Lehmann's bounds on four ¹Σ⁺ levels of Li₂He⁶⁺ (line with spacings R and 2R, R = 1 bohr)

Two electrons move in the continuum around fixed nuclei: Li(1), Li(2) and He lie on a line in that order, with spacings R and 2R, where R = 1. In atomic units Ĥ = h₁ + h₂ + 1/r₁₂, with h = −∇²/2 − 3/r_Li(1) − 3/r_Li(2) − 2/r_He. Energies omit the nuclear repulsion, 9/1 + 6/2 + 6/3 = 14. The point group is C∞v, of whose rotations about the z axis only multiples of 45° are used to sort the states. In the sector ¹Σ⁺ (totally symmetric), the levels are E₀ ≤ E₁ ≤ …, with each multiplet counted once. Enclose the lowest few together.

Energy bounds are rounded outwards (lower ones and ρ down, upper ones up), and certified gaps are rounded up. Heights above E₀ and their percentages come from the printed bounds.

The states of h below −1.45 are counted by the eigenvalues above 1 of its Birman–Schwinger kernel. Expanding that in 1950 Sturmians, with a bound on the rest, shows that eigenvalue number 32 is at most 0.983, so there are only 31: 11×σ + 6×π + 3×δ + φ. Gaussian orbitals |i⟩ approximate those, and 4×σ + 2×π more allow for correlation. Bounds on their residuals prove h ≥ Σ eᵢ|i⟩⟨i| − 1.45(1 − P), where P projects on all 39. These are the main ones used below, with their radius about the centre of charge, their mean inverse distance from each kind of centre (which shows where they sit) and their e:

orbital | √⟨r²⟩ | ⟨1/r_Li(1)⟩ | ⟨1/r_Li(2)⟩ | ⟨1/r_He⟩ | e
1σ | 0.844 | 1.90 | 2.26 | 0.42 | −9.037
2σ | 1.03 | 2.29 | 1.96 | 0.42 | −7.162
3σ | 1.80 | 0.41 | 0.65 | 1.81 | −4.625
4σ | 1.7 | 0.71 | 0.85 | 0.67 | −3.569
5σ | 1.6 | 0.90 | 0.90 | 0.66 | −3.085
6σ | 2.2 | 0.83 | 0.70 | 0.43 | −2.889

Without repulsion a configuration has its bare energy, the sum of its e. A state with an electron outside P is only known to lie above −9.037 − 1.45 = −10.487, a ceiling on every bound from these orbitals. Bazley's projection restores part of the repulsion: by Cauchy–Schwarz, 1/r₁₂ is at least the operator that is (Q r₁₂ Q)⁻¹ on a set Q of configurations and 0 elsewhere, so that replacement lowers every level.

Alone in Q, a configuration is lifted by 1/⟨r₁₂⟩, which is less than its true ⟨1/r₁₂⟩, while the others stay at their bare energies. The lowest few are:

sector | configuration | bare | ⟨r₁₂⟩ | bare + 1/⟨r₁₂⟩ | ⟨1/r₁₂⟩
¹Σ⁺ | (1σ)² | −9.037 − 9.037 = −18.074 | 0.8289 | −16.87 | 1.61
¹Σ⁺ | 1σ 2σ | −9.037 − 7.162 = −16.199 | 0.6904 | −14.75 | 1.98
¹Σ⁺ | (2σ)² | −7.162 − 7.162 = −14.324 | 0.9917 | −13.32 | 1.49
¹Σ⁺ | 1σ 3σ | −9.037 − 4.625 = −13.662 | 2.251 | −13.22 | 0.537
¹Σ⁺ | 1σ 4σ | −9.037 − 3.569 = −12.606 | 1.740 | −12.03 | 0.797
¹Σ⁺ | 1σ 5σ | −9.037 − 3.085 = −12.122 | 1.599 | −11.50 | 0.888
¹Σ⁺ | 1σ 6σ | −9.037 − 2.889 = −11.926 | 1.924 | −11.41 | 0.708

That projection supplies a ρ ≤ Eₙ. Take the lowest n Ritz functions ψ of K correlated Gaussians, with upper bounds λ and residuals r = (Ĥ − λ)ψ. If their matrix of (Ĥ − x)(Ĥ − ρ) has k negative eigenvalues, then at least k levels lie between x and ρ, so Eₙ₋ₖ > x. That is Lehmann's bound. Even with half its kinetic energy, h is certified to stay above −14.7. So with T the electrons' kinetic energy and any s > 0, Ĥ + c ≥ (T + s)/2 for c = 29.4 + s/2. Dividing the product by Ĥ + c gives a weighted bound, in which (ρ + c)μ takes the place of ‖r‖² when x is near λ, for a certified μ ≥ 2⟨r|(T + s)⁻¹|r⟩. For comparison, "one by one" estimates the gap from applying that to single functions from the top down, each taking as its ρ the better of the result for the level above and Bazley's bound on it.

¹Σ⁺ has 15·16/2 (σ⊗σ) + 8·9/2 (π⊗π) + 3·4/2 (δ⊗δ) + 1·2/2 (φ⊗φ) = 163 configurations. With Q made from the lowest orbitals:

orbitals | size of Q | E₀ ≥ | E₁ ≥ | E₂ ≥ | E₃ ≥ | E₄ ≥
1 | 1 | −16.868 | −16.199 | −14.324 | −13.662 | −12.606
2 | 3 | −16.805 | −14.745 | −13.662 | −13.209 | −12.606
3 | 6 | −16.800 | −14.738 | −13.218 | −13.181 | −12.606
5 | 7 | −16.791 | −14.738 | −13.217 | −13.179 | −12.606
7 | 16 | −16.763 | −14.716 | −13.207 | −13.146 | −11.980
12 | 25 | −16.757 | −14.681 | −13.194 | −13.133 | −11.971
18 | 47 | −16.746 | −14.672 | −13.189 | −13.131 | −11.949
31 | 94 | −16.742 | −14.657 | −13.185 | −13.118 | −11.945
35 | 126 | −16.693 | −14.625 | −13.176 | −13.095 | −11.903
39 | 163 | −16.667 | −14.521 | −13.166 | −13.017 | −11.892

Take n = 4, ρ = −11.892, s = 5 and c = 31.9. In brackets is each Ritz value's gap to its weighted lower bound, with both rounded outwards:

K | λ₀ | λ₁ | λ₂ | λ₃ | seconds
8 | −16.373 (no bound) | −14.098 (no bound) | −12.577 (no bound) | −11.792 (no bound) | 0.1
16 | −16.491 (1.577) | −14.255 (3.519) | −12.940 (4.127) | −12.742 (2.941) | 0.2
32 | −16.559 (0.222) | −14.329 (0.804) | −13.077 (1.676) | −12.857 (1.305) | 0.5
64 | −16.578 (0.040) | −14.350 (0.096) | −13.135 (0.357) | −12.883 (0.297) | 1.4
128 | −16.5813 (0.0055) | −14.355 (0.014) | −13.144 (0.034) | −12.889 (0.039) | 5.2
256 | −16.58180 (0.00053) | −14.3557 (0.0014) | −13.1455 (0.0048) | −12.8898 (0.0039) | 21

At K = 256, the certified gaps compare with the estimates from the matrix's diagonal alone:

level | ‖r‖²/(ρ − λ) | unweighted gap | μ(ρ + c)/(ρ − λ) | weighted gap | one by one
E₀ | 1.67/4.68980 ≈ 0.36 | 0.37 | 0.000121·20.008/4.68980 ≈ 0.00052 | 0.00053 | 0.00095
E₁ | 1.65/2.4637 ≈ 0.67 | 0.70 | 0.000157·20.008/2.4637 ≈ 0.0013 | 0.0014 | 0.0025
E₂ | 1.86/1.2535 ≈ 1.5 | 1.9 | 0.000292·20.008/1.2535 ≈ 0.0047 | 0.0048 | 0.022
E₃ | 2.11/0.9978 ≈ 2.1 | 1.8 | 0.000190·20.008/0.9978 ≈ 0.0038 | 0.0039 | 0.0038

level | leading configurations (uncertified) | best enclosure | height above E₀
E₀ | (1σ)² 97% | [−16.58233, −16.58180] | —
E₁ | 1σ 2σ 96% | [−14.3571, −14.3557] | [2.22470, 2.22663] (±0.043%)
E₂ | 1σ 3σ 96% | [−13.1503, −13.1455] | [3.43150, 3.43683] (±0.078%)
E₃ | (2σ)² 93% | [−12.8937, −12.8898] | [3.68810, 3.69253] (±0.060%)